CH⁶⁺ at a bond length of 0.4, 4fπ state: a lower bound for an excited state, by cutting at its nodes

An electron moves around two fixed nuclei on the z axis: A, of charge 6, at z = −0.2, and B, of charge 1, at z = 0.2. Its distances are a from A and b from B. In atomic units, without the constant Coulomb energy between A and B,
  H = −∇²/2 + V, with V = −6/a − 1/b.
Use the prolate spheroidal coordinates λ = 5(a + b)/2 and μ = 5(a − b)/2, and let p = λ² − μ², so that λ ≥ 1, −1 ≤ μ ≤ 1 and V = 25μ/p − 35λ/p. The eigenfunctions with angular momentum 1 about the axis can be taken to be (x + iy) times a function of λ times a function of μ. E is the energy of the one with no nodes in λ and two nodes in μ, named here by its united-atom limit. Numerically, E ≈ −1.53474 (computed). The task is to prove E ≥ −1.538 without a basis set.

With the factor x + iy taken out, 0.08p(H + 1.538) acts as the sum of
  L = −(λ² − 1)∂²/∂λ² − 4λ∂/∂λ + 0.12304λ² − 2.8λ and
  M = −(1 − μ²)∂²/∂μ² + 4μ∂/∂μ + 2μ − 0.12304μ².
Let F be L's eigenvalue with no nodes, and G be M's with two nodes. If −1.538 is replaced by a higher energy, F + G falls, because p > 0, and it vanishes at E. So the claim is that F + G ≥ 0. Numerically F ≈ −9.9464 and G ≈ 9.9759, so the two lower bounds can afford to lose 0.0295 between them.

To bound an eigenvalue with n nodes, cut the range at any n points. Vanishing there is n conditions, so by the min–max principle the eigenvalue is at least the lowest of the pieces' own lowest eigenvalues, for functions that vanish at the cuts. Nothing is lost if the cuts are at the true nodes. By Barta's inequality, a piece's lowest eigenvalue is at least the infimum of w = Lφ/φ, or Mφ/φ, for any smooth φ that is positive inside it. Take φ to be exp(−S) times a factor that vanishes at the cuts, with separate coefficients in S on each piece. Each round works on one variable, and first tries moving its cuts, if any are free to move. If there are none, or that wins back too little of the loss, it adds a term instead. The terms to try are drawn at random from a short list, with some constants sized from the computed mean of λ. They are judged by the total over the pieces, since moving the cuts can share out a gain. Optimized values are only computed. The losses come from the printed numbers, as does the final percentage, which is rounded up.

λ needs no cut.
On λ ≥ 1, with φ = exp(−αλ),
  w = −α²(λ² − 1) + (4α − 2.8)λ + 0.12304λ².
The best choice is α ≈ 0.177, for which inf w ≈ −11.90.

First cut μ at the nodes of the united atom's spherical harmonic, μ = −0.45 and 0.45. With only μ in S, some piece has no bound (computed), so include μ² too.
On −1 ≤ μ ≤ −0.45, with φ = (−0.45 − μ) exp(−αμ − βμ²),
  w = 2β(1 − μ²) + (2 − 4α)μ − (8β + 0.12304)μ² − 2α(1 − μ²)/(−0.45 − μ) − 4μ/(−0.45 − μ) − 4βμ(1 − μ²)/(−0.45 − μ) − (1 − μ²)(α + 2βμ)².
The best choice is α ≈ 1.2355 and β ≈ 0.21954, for which inf w ≈ 8.34.
On −0.45 ≤ μ ≤ 0.45, with φ = (0.45 + μ)(0.45 − μ) exp(−αμ − βμ²),
  w = 2β(1 − μ²) + (2 − 4α)μ − (8β + 0.12304)μ² − (10μ² − 2)/((0.45 + μ)(0.45 − μ)) − 4αμ(1 − μ²)/((0.45 + μ)(0.45 − μ)) − 8βμ²(1 − μ²)/((0.45 + μ)(0.45 − μ)) − (1 − μ²)(α + 2βμ)².
The best choice is α ≈ 0.057 and β ≈ −0.083, for which inf w ≈ 9.68.
On 0.45 ≤ μ ≤ 1, with φ = (μ − 0.45) exp(−αμ − βμ²),
  w = 2β(1 − μ²) + (2 − 4α)μ − (8β + 0.12304)μ² + 2α(1 − μ²)/(μ − 0.45) + 4μ/(μ − 0.45) + 4βμ(1 − μ²)/(μ − 0.45) − (1 − μ²)(α + 2βμ)².
The best choice is α ≈ −1.30 and β ≈ 0.350, for which inf w ≈ 11.53.

Round 1. The bounds lose 2.0 on F and 1.6 on G, so work on F. The best S is about 0.18λ, for which w is −2.0, −6.8, −11.7, 0.1 and 115.7 at λ = 1, 4, 10, 23 and 49. Try another term in S:
  term | inf w
  λ² | not tried, as it would send w to −∞ for large λ
  ln(1 + λ) | −10.112
  ln(10 + λ) | −10.888
  1/λ | −11.484
  λ³ | not tried, as it would send w to −∞ for large λ
Keep ln(1 + λ), so that S = αλ + β ln(1 + λ).

Round 2. The bounds lose 0.17 on F and 1.6 on G, so work on G. The lowest piece is −1 ≤ μ ≤ −0.45. A piece's level rises as it shrinks, so adjust the cuts numerically, towards equal bounds. Rounded, the new cuts are at μ = −0.5106 and 0.3783, and inf w on the pieces is 9.939, 9.936 and 9.939.

Round 3. The bounds lose 0.17 on F and 0.040 on G, so work on F. The best S is about 0.3507λ − 2.15 ln(1 + λ), for which w is −5.57, −9.30, −10.11, −9.32 and −6.64 at λ = 1, 4, 10, 23 and 49. Try another term in S:
  term | inf w
  1/λ | −9.9883
  λ² | not tried, as it would send w to −∞ for large λ
  ln(10 + λ) | −9.9701
  λ³ | not tried, as it would send w to −∞ for large λ
Keep ln(10 + λ), so that S = αλ + β ln(1 + λ) + γ ln(10 + λ).

Round 4. The bounds lose 0.024 on F and 0.040 on G, so work on G. An attempt to move the cuts gains little. The piece whose bound is furthest below its own computed level is 0.3783 ≤ μ ≤ 1, where the best S is about −0.9429μ + 0.268μ², for which w is 15.777, 10.117, 9.940, 9.982 and 9.970 at μ = 0.41, 0.55, 0.69, 0.83 and 0.95. Try another term in S:
  term | inf w on each piece
  μ⁴ | 9.978, 9.936, 9.989
  μ³ | 9.980, 9.936, 9.992
  μ⁶ | 9.975, 9.937, 9.983
  ln(2 − μ) | 9.982, 9.936, 9.987
  1/(2 − μ) | 9.982, 9.936, 9.985
Keep μ³, which has the highest total, so that S = αμ + βμ² + γμ³.

Round 5. The bounds lose 0.024 on F and 0.040 on G, so work on G. The lowest piece is −0.5106 ≤ μ ≤ 0.3783. A piece's level rises as it shrinks, so adjust the cuts numerically, towards equal bounds. Rounded, the new cuts are at μ = −0.51034 and 0.37728, and inf w on the pieces is 9.9722, 9.9721 and 9.9722.

Round 6. The bounds lose 0.024 on F and 0.0038 on G, so work on F. The best S is about 0.33626λ − 2.78 ln(1 + λ) + 1.4 ln(10 + λ), for which w is −6.383, −9.801, −9.960, −9.740 and −2.783 at λ = 1, 4, 10, 23 and 49. Try another term in S:
  term | inf w
  λ² | not tried, as it would send w to −∞ for large λ
  1/(1 + λ) | −9.9502
  1/(10 + λ) | −9.9604
  1/λ | −9.9501
Keep 1/λ, so that S = αλ + β ln(1 + λ) + γ ln(10 + λ) + δ/λ.

The bounds are now about −9.9501 and 9.9721, whose sum is safely positive. So it is enough to prove F ≥ −9.96 and G ≥ 9.96. On each piece, try subsets of the terms, and keep the fewest that leave room for rounding. Round their coefficients one at a time, optimizing the rest again. With these rounded coefficients, each piece's inequality is one for a polynomial on an interval, and is proved by Bernstein subdivision:
  λ ≥ 1: φ = exp(−S) with S = 0.3454λ − 2.28 ln(1 + λ) + 0.5 ln(10 + λ) + 1/λ gives w ≥ −9.96
  −1 ≤ μ ≤ −0.51034: φ = (−0.51034 − μ) exp(−S) with S = 2.064μ + 0.84μ² + 0.2μ³ gives w ≥ 9.96
  −0.51034 ≤ μ ≤ 0.37728: φ = (0.37728 − μ)(0.51034 + μ) exp(−S) with S = 0.2498μ − 0.004μ² gives w ≥ 9.96
  0.37728 ≤ μ ≤ 1: φ = (μ − 0.37728) exp(−S) with S = −1.35μ + 0.76μ² − 0.2μ³ gives w ≥ 9.96
Hence F + G ≥ 0, and E ≥ −1.538, which is within 0.22% of the computed E.